A ground-state bootstrap for the J₁–J₂ Heisenberg chain

Each site n ∈ ℤ has a spin ½, with Pauli matrices Xₙ, Yₙ, Zₙ, and

H = Σₙ [−XₙXₙ₊₁ − YₙYₙ₊₁ − ZₙZₙ₊₁ + 1.5 (XₙXₙ₊₂ + YₙYₙ₊₂ + ZₙZₙ₊₂)].

Without a trial state, bound ⟨XₙXₙ₊₂⟩ and the energy per site, e, in every translation-invariant ground state.

Bounds are rounded outwards (lower ones down, upper ones up). Widths and percentages come from the printed bounds.

A ground state is stationary and no local operator A can lower its energy, so ⟨[H, A]⟩ = 0 and ⟨A†[H, A]⟩ ≥ 0. Here

[H, Xₙ] = 2i(Yₙ₋₁Zₙ − Zₙ₋₁Yₙ − YₙZₙ₊₁ + ZₙYₙ₊₁ − 1.5Yₙ₋₂Zₙ + 1.5Zₙ₋₂Yₙ + 1.5YₙZₙ₊₂ − 1.5ZₙYₙ₊₂),
[H, Yₙ] = 2i(−Xₙ₋₁Zₙ + Zₙ₋₁Xₙ + XₙZₙ₊₁ − ZₙXₙ₊₁ + 1.5Xₙ₋₂Zₙ − 1.5Zₙ₋₂Xₙ − 1.5XₙZₙ₊₂ + 1.5ZₙXₙ₊₂),
[H, Zₙ] = 2i(Xₙ₋₁Yₙ − Yₙ₋₁Xₙ − XₙYₙ₊₁ + YₙXₙ₊₁ − 1.5Xₙ₋₂Yₙ + 1.5Yₙ₋₂Xₙ + 1.5XₙYₙ₊₂ − 1.5YₙXₙ₊₂).

A semidefinite program over locally translation-invariant density matrices on four spins gives only ⟨XₙXₙ₊₂⟩ ≤ 1. Each line adds one equation, or the real part of one inequality, rescaled and with its strings translated to the origin. It was picked for its gain and brevity, from up to 12 violated ones tried at that step. Its value at the previous optimum and the program's new bound follow. Any last steps that gained almost nothing are left out.
- A = Y₁Z₂: ⟨2X₁X₂ + 2Y₁Y₂ + 2Z₁Z₂ − 6X₁X₃ − 3Y₁Y₃ − 3Z₁Z₃⟩ ≥ 0 (was −6.00), and now ⟨XₙXₙ₊₂⟩ ≤ 0.501.
- A = Y₁Z₂ + 2Z₁Y₂: ⟨2X₁X₂ − 6Y₁Y₂ − 6Z₁Z₂ + 22X₁X₃ + 15Y₁Y₃ + 15Z₁Z₃ + 12X₁X₄⟩ ≤ 0 (was 14.00), and now ⟨XₙXₙ₊₂⟩ ≤ 0.403.
- A = Y₁Y₂ + Z₁Z₂: ⟨5X₁X₂ + Y₁Y₂ + Z₁Z₂ − 8X₁X₃ − 3Y₁Y₃ − 3Z₁Z₃ + 3X₁X₄⟩ ≥ 0 (was −0.41), and now ⟨XₙXₙ₊₂⟩ ≤ 0.391.

Starting afresh from e ≤ 3.501:
- A = 2Z₁ + iX₁Y₂ − iY₁X₂: ⟨10X₁X₂ + 10Y₁Y₂ + 9Z₁Z₂ − 11X₁X₃ − 11Y₁Y₃ − 8Z₁Z₃ + 3X₁X₄ + 3Y₁Y₄ + 3Z₁Z₄⟩ ≥ 4 (was −35.33), and now e ≤ 0.501.
- A = X₁Y₂ + 2Y₁X₂: ⟨6X₁X₂ + 6Y₁Y₂ − 2Z₁Z₂ − 15X₁X₃ − 15Y₁Y₃ − 22Z₁Z₃ − 12Z₁Z₄⟩ ≥ 0 (was −36.00), and now e ≤ 0.169.
- A = X₁X₂ + Y₁Y₂ − Z₁Z₂: ⟨X₁X₂ + Y₁Y₂ − 5Z₁Z₂ + 4X₁X₃ + 4Y₁Y₃ + 8Z₁Z₃ + 3X₁X₄ + 3Y₁Y₄ − 3Z₁Z₄⟩ ≤ 0 (was 9.59), and now e ≤ −0.202.
The short conditions tried left ⟨XₙXₙ₊₂⟩ ≥ −1 almost or wholly unchanged.

The state may be averaged over complex conjugation and over the Pauli strings that commute with H, which settles many equations. With the remaining ones that fit the window (for single strings A within it), and the inequalities of all A on k adjacent spins, the bounds are as follows. Widths are those of e, relative to the estimate |e| ≈ 2.69882 from the trial state below.

spins | k | equations | ⟨XₙXₙ₊₂⟩ | e | width / |e| | time
3 | 1 | 0 | −1 to 0.715 | −4.501 to 0.001 | 167% | 0.05 s
4 | 2 | 0 | −1 to 0.382 | −4.501 to −0.370 | 153% | 0.09 s
5 | 3 | 6 | −0.889 to −0.056 | −3.044 to −1.302 | 65% | 0.3 s
6 | 4 | 18 | −0.855 to −0.187 | −3.0430 to −1.602 | 53% | 7 s

A matrix-product state of bond dimension 32 has ⟨XₙXₙ₊₂⟩ = −0.5831 and proves e ≤ −2.69882. On six spins:

conditions | ⟨XₙXₙ₊₂⟩
equations only | −0.951 to 1
equations, k = 1 | −0.951 to 0.691
equations, k = 2 | −0.951 to 0.339
equations, k = 3 | −0.867 to −0.068
equations, k = 4 | −0.855 to −0.187
e ≤ −2.69882 only | −0.887 to −0.363
equations, k = 4, e ≤ −2.69882 | −0.851 to −0.365

The interval from commutators, of width 0.668, is 1.3 times wider than the one from the trial energy, of width 0.524. On six spins positivity alone gives e ≥ −3.0432, and commutators raise that to −3.0430, closing about 0.1% of its gap to −2.69882. Without a trial state, the best bounds are −0.855 ≤ ⟨XₙXₙ₊₂⟩ ≤ −0.187 and −3.0430 ≤ e ≤ −1.602. They come from the first table's row for six spins. The programs' certificates are not printed.